From density inequalities to an energy bound: Tb¹⁸⁺

Tb¹⁸⁺ (silver-like terbium) has 47 electrons and a fixed nucleus, with H = Σᵢ(−½∇ᵢ² − 65/rᵢ) + W (continuum, nonrelativistic, atomic units), where W sums 1/rᵢⱼ over 1081 pairs. A state with density ρ has kinetic energy T ≥ K∫ρ^(5/3) with K = 2.235 (Lieb–Thirring, with Frank, Hundertmark, Jex and Nam's constant), and ⟨W⟩ ≥ D(ρ) − C∫ρ^(4/3) with C = 1.68 (Lieb–Oxford), where D is the Hartree energy. Use them to bound Tb¹⁸⁺'s lowest energy E.

Bounds are rounded outwards (lower ones down, upper ones up). Gaps and percentages come from the printed numbers.

The Hartree–Fock determinant [Kr] 4d¹⁰ 4f ²F° gives E ≤ −11117. It has T = 11117 against K∫ρ^(5/3) = 8219, and a repulsion 227 below its Hartree energy against the allowance C∫ρ^(4/3) = 494 (ρ spherically averaged). So Lieb–Thirring gives away 2898, or 26% of T, and Lieb–Oxford 267.

Without W, Lieb–Thirring gives E ≥ −1.471 × 65² × 47^(1/3) ≥ −22429, where the exact shells give −65²(2/2 + 8/8 + 18/18 + 19/32) ≥ −15184. To keep W, use D(ρ) ≥ ∫Vρ − D(σ), which drops D(ρ − σ) ≥ 0. Here σ is a sum of Gaussians of charges q and radii a, with the potential V = Σq erf(r/a)/r. Then E ≥ 47μ − D(σ) + ∫min[Kρ^(5/3) − Cρ^(4/3) − (65/r − V + μ)ρ], minimized over ρ at each point. With (q, a) = (0.77, 0.0071), (4.7, 0.034), (14.8, 0.11), (26.4, 0.3) and μ = −24, E ≥ −17305. That is still 2121 below the bare shells.

Instead, apply Lieb–Thirring only to a share ε of T, just to tame the concave term, and keep the rest exact. As f(ρ) = εKρ^(5/3) − Cρ^(4/3) ≥ −C²ρ/(4εK), that costs about εT + 47C²/(4εK) = 11117ε + 14.8/ε, which suggests ε ≈ 0.036. The full bound is best at ε = 0.036, which leaves 47 electrons in h = −0.482∇² − 65/r + V − C²/(0.144K), a shift of about 8.77. Then (q, a) = (1.2, 0.013), (5.7, 0.054), (16.6, 0.16), (23.4, 0.46) gives D(σ) ≤ 3651.18 (the unrounded sum of self-energies near 44.2, 240, 687, 475 and cross terms near 139, 140, 68.9, 632, 325, 900) and, per electron, the lower bounds 1s² −1855.88, 2s² −313.76, 2p⁶ −299.05, 3s² −87.32, 3p⁶ −80.93, 3d¹⁰ −69.12, 4s² −35.38, 4p⁶ −32.87, 4d¹⁰ −28.40, 4f −22.85, so E ≥ −8059.83 − 3651.18 ≥ −11712.

A better line under f is a tangent to its convex envelope g, taken at the local value of σ: f(ρ) ≥ g(σ) + g′(σ)(ρ − σ). For ε = 0.05, g = f above ρ = (C/(2εK))³ = 425, where the determinant has about 11 electrons. Now h = −0.475∇² − 65/r + V + g′(σ), with (q, a) = (0.18, 0.0071), (1.2, 0.016), (5.6, 0.056), (16.8, 0.16), (23.3, 0.46). The tables give its terms at a few radii (adding V's parts as rounded), and then its filled levels beside the unscreened ones.

r | σ | V | g′(σ)
0.01 | 54300 | 17 + 75 + 112 + 118 + 57 = 379 | 182
0.02 | 16900 | 9 + 55 + 108 + 118 + 57 = 347 | 65.2
0.05 | 3290 | 4 + 24 + 89 + 115 + 57 = 289 | 7.88
0.1 | 775 | 2 + 12 + 55 + 105 + 56 = 230 | −4.86
0.2 | 190 | 0.9 + 6.0 + 28.0 + 77.5 + 53.7 = 166.1 | −6.31
0.5 | 13.2 | 0.4 + 2.4 + 11.2 + 33.6 + 40.8 = 88.4 | −6.31
1 | 0.381 | 0.2 + 1.2 + 5.6 + 16.8 + 23.3 = 47.1 | −6.31

subshell | electrons | −65²/(1.9n²) | determinant's orbital energy | level ≥
1s | 2 | −2224 | −1821 | −1784.83
2s | 2 | −556 | −309 | −305.40
2p | 6 | −556 | −295 | −292.70
3s | 2 | −247 | −82.9 | −83.92
3p | 6 | −247 | −76.3 | −78.10
3d | 10 | −247 | −64.3 | −67.20
4s | 2 | −139 | −29.1 | −32.67
4p | 6 | −139 | −26.4 | −30.31
4d | 10 | −139 | −21.4 | −26.02
4f | 1 | −139 | −15.8 | −20.46

With D(σ) ≤ 3692.44 (the unrounded sum of self-energies near 1.82, 35.9, 223, 704, 471 and cross terms near 13.9, 20.1, 21.3, 10.3, 130, 141, 68.5, 626, 318, 907) and ∫[σg′(σ) − g(σ)] ≤ 144.65, E ≥ −7772.96 − 3692.44 − 144.65 ≥ −11611. Other shares, with σ refitted, give:

ε | constant shift: E ≥ | tangent: E ≥ | gain
0.01 | −12486 | −12486 | none
0.03 | −11724 | −11676 | 48
0.1 | −12251 | −11707 | 544
0.2 | −13689 | −12025 | 1664

Evaluating each step in the determinant splits the gap (uncertified):

step | constant, ε = 0.036 | tangent, ε = 0.05
Lieb–Oxford | 267 | 267
Lieb–Thirring on εT | 104 | 145
replacing f by a line | 214 | 76
D(ρ − σ) | 1 | 1
the rest (orbital relaxation, mesh and rounding) | 9 | 5

The pointwise, constant and tangent bounds miss the determinant by 56%, 5.4% and 4.4% of its energy. In the last, Lieb–Oxford causes 54% of the gap. The bound −11611 closes 88% of the bare shells' gap. Onsager's smearing, which needs no share of T, gives the best bound, E ≥ −11332. The pointwise, constant and tangent bounds took 0.4, 0.9 and 5 seconds, but the constant one started from the σ of Onsager's bound, which took 3.